Overlapping pair projectors on an open chain of six sites

Each site has d states, and Pᵢⱼ projects two sites on the pair state (i,j) = Σₖ|kk⟩/√d. Enclose the lowest eigenvalue E₀ of
  (a) H = −2P₁₂ − 3P₂₃ − 4P₃₄ − 3P₄₅ − 2P₅₆, with d = 3
  (b) H = −P₁₂ − P₂₃ − P₃₄ − P₄₅ − P₅₆, with d = 3
  (c) H = −3P₁₂ − 4P₂₃ − 3P₃₄ − 4P₄₅ − 3P₅₆, with d = 5

Bounds, including intermediate ones, are rounded outwards (lower ones down, upper ones up). Percentages come from the rounded numbers as printed.

(a) Giving each term its own lowest eigenvalue, E₀ ≥ −14. Two projectors that share a site obey PP′P = P/d², so their ranges overlap by 1/d. Divide each bond's coupling into weights w for its two ends. Around one site, Σ wP is then at most the top eigenvalue of the Gram matrix with diagonal w and other entries √(ww′)/d. That matrix is diagonal plus rank one, so a number λ, no less than any w, is at least that eigenvalue if Σ w/(dλ − (d − 1)w) ≤ 1. Split −H into the left sides of
  2P₁₂ + (3/2)P₂₃ ≤ 2.38, as 2/3.14 + 1.5/4.14 ≤ 0.9993
  (3/2)P₂₃ + 2P₃₄ ≤ 2.38, as 1.5/4.14 + 2/3.14 ≤ 0.9993
  2P₃₄ + (3/2)P₄₅ ≤ 2.38, as 2/3.14 + 1.5/4.14 ≤ 0.9993
  (3/2)P₄₅ + 2P₅₆ ≤ 2.38, as 1.5/4.14 + 2/3.14 ≤ 0.9993
So E₀ ≥ −9.52.

For an upper bound, take 3a + b + c with a = (1,2)(3,4)(5,6), b = (1,2)(3,6)(4,5), c = (1,4)(2,3)(5,6). Two such products, drawn together, form loops, and overlap by d^(loops − pairs). Pᵢⱼ multiplies that by 1 if i and j are an odd number of steps apart on a loop, by 1/d if an even number, and by 1/d² if on different loops. So
  ⟨a|H|a⟩ = −(8 + 6/9) = −26/3
  ⟨a|b⟩ = 1/3, ⟨a|H|b⟩ = −(1/3)(11 + 3/9) = −34/9
  ⟨a|c⟩ = 1/3, ⟨a|H|c⟩ = −(1/3)(11 + 3/9) = −34/9
  ⟨b|H|b⟩ = −(5 + 9/9) = −6
  ⟨b|c⟩ = 1/9, ⟨b|H|c⟩ = −(1/9)(14) = −14/9
  ⟨c|H|c⟩ = −(5 + 9/9) = −6
and ⟨H⟩ = [9·(−26/3) + 6·(−34/9) + 6·(−34/9) − 6 + 2·(−14/9) − 6]/[9 + 6·(1/3) + 6·(1/3) + 1 + 2·(1/9) + 1] = −1246/137 ≤ −9.0948.

Hence −9.52 ≤ E₀ ≤ −9.0948, a gap of 5.6% of the trial energy's depth below the spectrum's mean (at −14/9). Numerically (uncertified) E₀ ≈ −9.1639, so the lower bound has 84% of the slack.

(b) Term by term, E₀ ≥ −5. Split −H into the left sides of
  P₁₂ + (1/2)P₂₃ ≤ 1.1, as 1/1.3 + 0.5/2.3 ≤ 0.9867
  (1/2)P₂₃ + (1/2)P₃₄ ≤ 2/3, as 0.5/1 + 0.5/1 = 1
  (1/2)P₃₄ + (1/2)P₄₅ ≤ 2/3, as 0.5/1 + 0.5/1 = 1
  (1/2)P₄₅ + P₅₆ ≤ 1.1, as 0.5/2.3 + 1/1.3 ≤ 0.9867
So E₀ ≥ −53/15 ≥ −3.5334.

For an upper bound, take 3a + b + c with a = (1,2)(3,4)(5,6), b = (1,2)(3,6)(4,5), c = (1,4)(2,3)(5,6). So
  ⟨a|H|a⟩ = −(3 + 2/9) = −29/9
  ⟨a|b⟩ = 1/3, ⟨a|H|b⟩ = −(1/3)(4 + 1/9) = −37/27
  ⟨a|c⟩ = 1/3, ⟨a|H|c⟩ = −(1/3)(4 + 1/9) = −37/27
  ⟨b|H|b⟩ = −(2 + 3/9) = −7/3
  ⟨b|c⟩ = 1/9, ⟨b|H|c⟩ = −(1/9)(5) = −5/9
  ⟨c|H|c⟩ = −(2 + 3/9) = −7/3
and ⟨H⟩ = [9·(−29/9) + 6·(−37/27) + 6·(−37/27) − 7/3 + 2·(−5/9) − 7/3]/[9 + 6·(1/3) + 6·(1/3) + 1 + 2·(1/9) + 1] = −461/137 ≤ −3.3649.

Hence −3.5334 ≤ E₀ ≤ −3.3649, a gap of 6.0% of the trial energy's depth below the spectrum's mean (at −5/9). Numerically E₀ ≈ −3.3811, so the lower bound has 90% of the slack.

(c) Term by term, E₀ ≥ −17. Split −H into the left sides of
  3P₁₂ + (5/2)P₂₃ ≤ 3.36, as 3/4.8 + 2.5/6.8 ≤ 0.9927
  (3/2)P₂₃ + (3/2)P₃₄ ≤ 1.8, as 1.5/3 + 1.5/3 = 1
  (3/2)P₃₄ + (3/2)P₄₅ ≤ 1.8, as 1.5/3 + 1.5/3 = 1
  (5/2)P₄₅ + 3P₅₆ ≤ 3.36, as 2.5/6.8 + 3/4.8 ≤ 0.9927
So E₀ ≥ −10.32.

For an upper bound, take 3a + b + c with a = (1,2)(3,4)(5,6), b = (1,2)(3,6)(4,5), c = (1,4)(2,3)(5,6). So
  ⟨a|H|a⟩ = −(9 + 8/25) = −233/25
  ⟨a|b⟩ = 1/5, ⟨a|H|b⟩ = −(1/5)(13 + 4/25) = −329/125
  ⟨a|c⟩ = 1/5, ⟨a|H|c⟩ = −(1/5)(13 + 4/25) = −329/125
  ⟨b|H|b⟩ = −(7 + 10/25) = −37/5
  ⟨b|c⟩ = 1/25, ⟨b|H|c⟩ = −(1/25)(17) = −17/25
  ⟨c|H|c⟩ = −(7 + 10/25) = −37/5
and ⟨H⟩ = [9·(−233/25) + 6·(−329/125) + 6·(−329/125) − 37/5 + 2·(−17/25) − 37/5]/[9 + 6·(1/5) + 6·(1/5) + 1 + 2·(1/25) + 1] ≤ −9.7643.

Hence −10.32 ≤ E₀ ≤ −9.7643, a gap of 6.1% of the trial energy's depth below the spectrum's mean (at −17/25).